Ising model on the tetragonal lattice of chains, with J₁, J₂, J₃, W₁, W₂ and h

The infinite tetragonal lattice of chains consists of the integer points (x, y, z), with metric R² = 3x² + 3y² + z². Each site has a spin σ = ±1, and H = Σ J σᵢσⱼ + Σ W σᵢσⱼσₖ − Σ h σᵢ, counting each pair once, with couplings labelled by symmetry class. W₁ acts on every image of the straight row (0,0,0), (0,0,1), (0,0,2) (1 per site). W₂ acts on every image of the right triangle (0,0,0), (1,0,0), (0,0,1) (8 per site).

class | R² | example | pairs per site
1 | 1 | (0,0,0) to (0,0,1) | 1
2 | 3 | (0,0,0) to (1,0,0) | 2
3 | 4 | (0,0,0) to (1,0,1), Δz = ±1 | 4

Bound the ground-state energy per site, E₀, for (J₁, J₂, J₃, W₁, W₂, h) = (−4, 1, 1, −1, 1, 12), (4, 1, 3, 1, −2, 15) and (3, 2, −1, 1, 1, 16).

With spatial averages M = ⟨σ⟩, C = ⟨σᵢσⱼ⟩ and T = ⟨σᵢσⱼσₖ⟩, the energy per site is E = J₁C₁ + 2J₂C₂ + 4J₃C₃ + W₁T₁ + 8W₂T₂ − hM. An inequality that holds in every state of a small cluster can be averaged over all the cluster's symmetry images. That makes it a linear constraint on these moments in any configuration, periodic or not. Below, a, b, c, … are the values on a cluster's sites, in order, and brackets give the classes of their pairs. Each step adds a constraint that the last optimum violates, and minimizes E again. The steps were picked from a wider search, with the final certificate known.

For (−4, 1, 1, −1, 1, 12), E = −12M − 4C₁ + 2C₂ + 4C₃ − T₁ + 8T₂. Term by term, E ≥ −31 at the moments (M, C₁, C₂, C₃, T₁, T₂) = (1, 1, −1, −1, 1, −1).
On the pair a (0,0,0), b (1,0,1) [in class 3], L₁ = ⟨(1−a)(1−b)⟩ = 1 − 2M + C₃ ≥ 0. It was −2 at the last optimum; now linear programming gives E ≥ −23 at (1, 1, −1, 1, 1, −1).
On (0,0,0), (1,0,0) [in class 2], L₂ = ⟨(1−a)(1−b)⟩ = 1 − 2M + C₂ ≥ 0. It was −2; now E ≥ −19 at (1, 1, 1, 1, 1, −1).
On the right triangle a (0,0,0), b (1,0,0), c (0,0,1) [ac in class 1; ab in 2; bc in 3; abc in T₂], L₃ = ⟨(1+a)(1−b)(1−c)⟩ = 1 − M − C₁ − C₂ + C₃ + T₂ ≥ 0. It was −2; now E ≥ −15 at (0, 1, −1, 0, 1, −1).
On the sites of L₃, L₄ = ⟨(1−a)(1−b)(1+c)⟩ = 1 − M − C₁ + C₂ − C₃ + T₂ ≥ 0. It was −2, but (0, 0, −1, −1, 1, −1) still reaches −15.
On (0,0,0), (1,0,0), (0,0,1) [ac in 1; ab in 2; bc in 3], ⟨(a+b+c)²⟩ = 3 + 2C₁ + 2C₂ + 2C₃ ≥ 1, as the sum is odd, so L₅ = 1 + C₁ + C₂ + C₃ ≥ 0. It was −1; now E ≥ −41/3 at (1/3, −1/3, −1/3, −1/3, 1, −1).
On (0,0,0), (0,0,1), (0,0,2), add these lines, whose means follow the arrows:
  −(a + c) → −2M
  ab + bc → 2C₁
  −2abc → −2T₁
Over 2³ states the least sum is −2, so L₆ = 1 − M + C₁ − T₁ ≥ 0. It was −2/3; now E ≥ −13 at (1/3, −1/3, −1/3, −1/3, 1/3, −1).
On the rectangle a (0,0,0), b (1,0,0), c (0,0,1), d (1,0,1) [ac, bd in 1; ab, cd in 2; ad, bc in 3], ⟨(a+b+c+d−1)²⟩ = 5 − 8M + 4C₁ + 4C₂ + 4C₃ ≥ 1, so L₇ = 1 − 2M + C₁ + C₂ + C₃ ≥ 0. It was −2/3; now E ≥ −12 at (0, 0, −1/2, −1/2, 1, −1).
On the sites of L₃, L₈ = ⟨(1+a)(1+b)(1+c)⟩ = 1 + 3M + C₁ + C₂ + C₃ + T₂ ≥ 0. It was −1; now E ≥ −81/7 at (1/7, 1/7, −3/7, −3/7, 1, −5/7).
On the rectangle a (0,0,0), b (1,0,0), c (0,0,1), d (1,0,1), add:
  a + b + c + d → 4M
  2(ac + bd) → 4C₁
  2(ab + cd) → 4C₂
  2(ad + bc) → 4C₃
  3(abc + abd + acd + bcd) → 12T₂
Over 2⁴ states the least sum is −4, so L₉ = 1 + M + C₁ + C₂ + C₃ + 3T₂ ≥ 0. It was −12/7; now E ≥ −11 at (1/3, 1/3, −1/3, −1/3, 1, −1/3).
The certificate is E + 11 = 4L₁ + 2L₃ + 3L₄ + L₉ + (1 − T₁), in which no term is negative. From above, a search of periodic cells suggests σ = −1 only where 3x + 3y + 2z ≡ 0, 2 mod 6 (6-site cell). Per cell 2 of 6, 8 of 12 and 16 of 24 pairs are antiparallel, which matches the optimum, so E₀ = −11.
Relative to the ordering energy (a uniformly random configuration’s energy minus this one’s), 11, the gap went 182%, 109%, 73%, 36%, 36%, 24%, 18%, 9.1%, 5.2%, 0, and dropping one constraint reopens it to 48% (L₃), 24% (L₄) or 5.2% (L₉). Dropping just L₁ costs nothing. For general couplings the multipliers are (8J₂ + 16J₃ + h − J₁ − 16W₂)/6 on L₁, (32W₂ + h − J₁ − 16J₂ − 8J₃)/12 on L₃, (2J₂ + 8W₂ + h − J₁ − 8J₃)/6 on L₄, (2J₁ − 4J₂ − 8J₃ + 8W₂ + h)/3 on L₆, (J₁ + 4J₂ + 8J₃ + 16W₂ − h)/12 on L₉ and (4J₂ + 8J₃ − 2J₁ − 3W₁ − 8W₂ − h)/3 on (1 − T₁). Varying h alone, the proof holds for 12 ≤ h ≤ 15. Above 15 the structure is beaten by σ = −1 only at (0,0,0), with periods (0,0,2), (1,1,0), (1,−1,0) (4-site cell), with moments (1/2, 0, 0, 0, 1/2, −1/2).

For (4, 1, 3, 1, −2, 15), E = −15M + 4C₁ + 2C₂ + 12C₃ + T₁ − 16T₂. With L₁ to L₉, E ≥ −31 at (0, −1, 1, −1, −1, 1).
On the sites of L₃, L₁₀ = ⟨(1−a)(1−b)(1−c)⟩ = 1 − 3M + C₁ + C₂ + C₃ − T₂ ≥ 0. It was −1; now E ≥ −27 at (0, 0, 1, −1, −1, 1).
On the sites of L₅, (b+c−a)² ≥ 1 gives L₁₁ = 1 − C₁ − C₂ + C₃ ≥ 0. It was −1; now E ≥ −26 at (−1/3, −1, 1, −1, −1, 1).
On (0,0,0), (0,0,1) [in class 1], L₁₂ = ⟨(1+a)(1+b)⟩ = 1 + 2M + C₁ ≥ 0. It was −2/3; now E ≥ −74/3 at (−1/3, −1/3, 1/3, −1, −1, 1).
On the sites of L₃, L₁₃ = ⟨(1−a)(1+b)(1+c)⟩ = 1 + M − C₁ − C₂ + C₃ − T₂ ≥ 0. It was −4/3; now E ≥ −19 at (0, −1, 1, 0, −1, 1).
On the sites of L₆, add:
  a + c → 2M
  ab + bc → 2C₁
  2abc → 2T₁
Over 2³ states the least sum is −2, so L₁₄ = 1 + M + C₁ + T₁ ≥ 0. It was −1; now E ≥ −18 at (0, −1, 1, 0, 0, 1).
On the sites of L₃, L₁₅ = ⟨(1+a)(1−b)(1+c)⟩ = 1 + M + C₁ − C₂ − C₃ − T₂ ≥ 0. It was −2; now E ≥ −52/3 at (−1/3, −1/3, −1/3, −1/3, −1/3, 1).
On the sites of L₉, add:
  −(a + b + c + d) → −4M
  2(ac + bd) → 4C₁
  2(ab + cd) → 4C₂
  2(ad + bc) → 4C₃
  −3(abc + abd + acd + bcd) → −12T₂
Over 2⁴ states the least sum is −4, so L₁₆ = 1 − M + C₁ + C₂ + C₃ − 3T₂ ≥ 0. It was −8/3; now E ≥ −44/3 at (1/3, −1/3, 1, −1/3, −1, 1/3).
The certificate is E + 44/3 = (15/4)L₁₀ + (25/6)L₁₁ + (1/3)L₁₄ + (49/12)L₁₆ + (5/3)(1 − C₂) + (2/3)(1 + T₁). Take σ = −1 only where z ≡ 0 mod 3 (3-site cell). Per cell 2 of 3, 0 of 6 and 8 of 12 pairs are antiparallel, which matches the optimum, so E₀ = −44/3.
Relative to the ordering energy, 44/3, the gap went 111%, 84%, 77%, 68%, 30%, 23%, 18%, 0, and dropping one constraint reopens it to 2.3% (L₁₄) or 18% (L₁₆). Dropping just L₁₀ or L₁₁ costs nothing. The simpler choice of σ = −1 only where z ≡ 0 mod 2 (2-site cell) has moments (0, −1, 1, −1, 0, 0), so the certificate's nonzero term is 1 + T₁ = 1, and it lies (2/3)·1 = 2/3 above the lower bound.

For (3, 2, −1, 1, 1, 16), E = −16M + 3C₁ + 4C₂ − 4C₃ + T₁ + 8T₂. With L₁ to L₁₆, E ≥ −28 at (1, −1, 1, 1, −1, −1).
On the sites of L₁₂, L₁₇ = ⟨(1−a)(1−b)⟩ = 1 − 2M + C₁ ≥ 0. It was −2; now E ≥ −46/3 at (1/3, −1/3, 1, 1, −1, −1).
On the sites of L₃, L₁₈ = ⟨(1−a)(1+b)(1−c)⟩ = 1 − M + C₁ − C₂ − C₃ + T₂ ≥ 0. It was −8/3; now E ≥ −13 at (1/2, 0, 0, 0, −1, −1/2).
On the sites of L₆, add:
  −(a + c) → −2M
  −(ab + bc) → −2C₁
  2abc → 2T₁
Over 2³ states the least sum is −2, so L₁₉ = 1 − M − C₁ + T₁ ≥ 0. It was −1/2; now E ≥ −38/3 at (1/3, −1/3, −1/3, 1/3, −1, −1/3).
The certificate is E + 38/3 = (17/3)L₂ + (7/6)L₄ + L₉ + (23/6)L₁₈ + (2/3)L₁₉ + (1/3)(1 + T₁). Take σ = −1 only where x + y − z ≡ 0 mod 3 (3-site cell). Per cell 2 of 3, 4 of 6 and 4 of 12 pairs are antiparallel, which matches the optimum, so E₀ = −38/3.
Relative to the ordering energy, 38/3, the gap went 121%, 21%, 2.6%, 0, and dropping one constraint reopens it to 21% (L₄), 1.1% (L₉), 21% (L₁₈) or 2.6% (L₁₉). Dropping just L₂ costs nothing. As M = 1/3 − (1/3)L₂ + (1/6)L₄ − (1/6)L₁₈ − (1/3)L₁₉ + (1/3)(1 + T₁), any configuration within ε of E₀ has 1/3 − (1/2)ε ≤ M ≤ 1/3 + ε.

The searches whose results were kept took 1 s.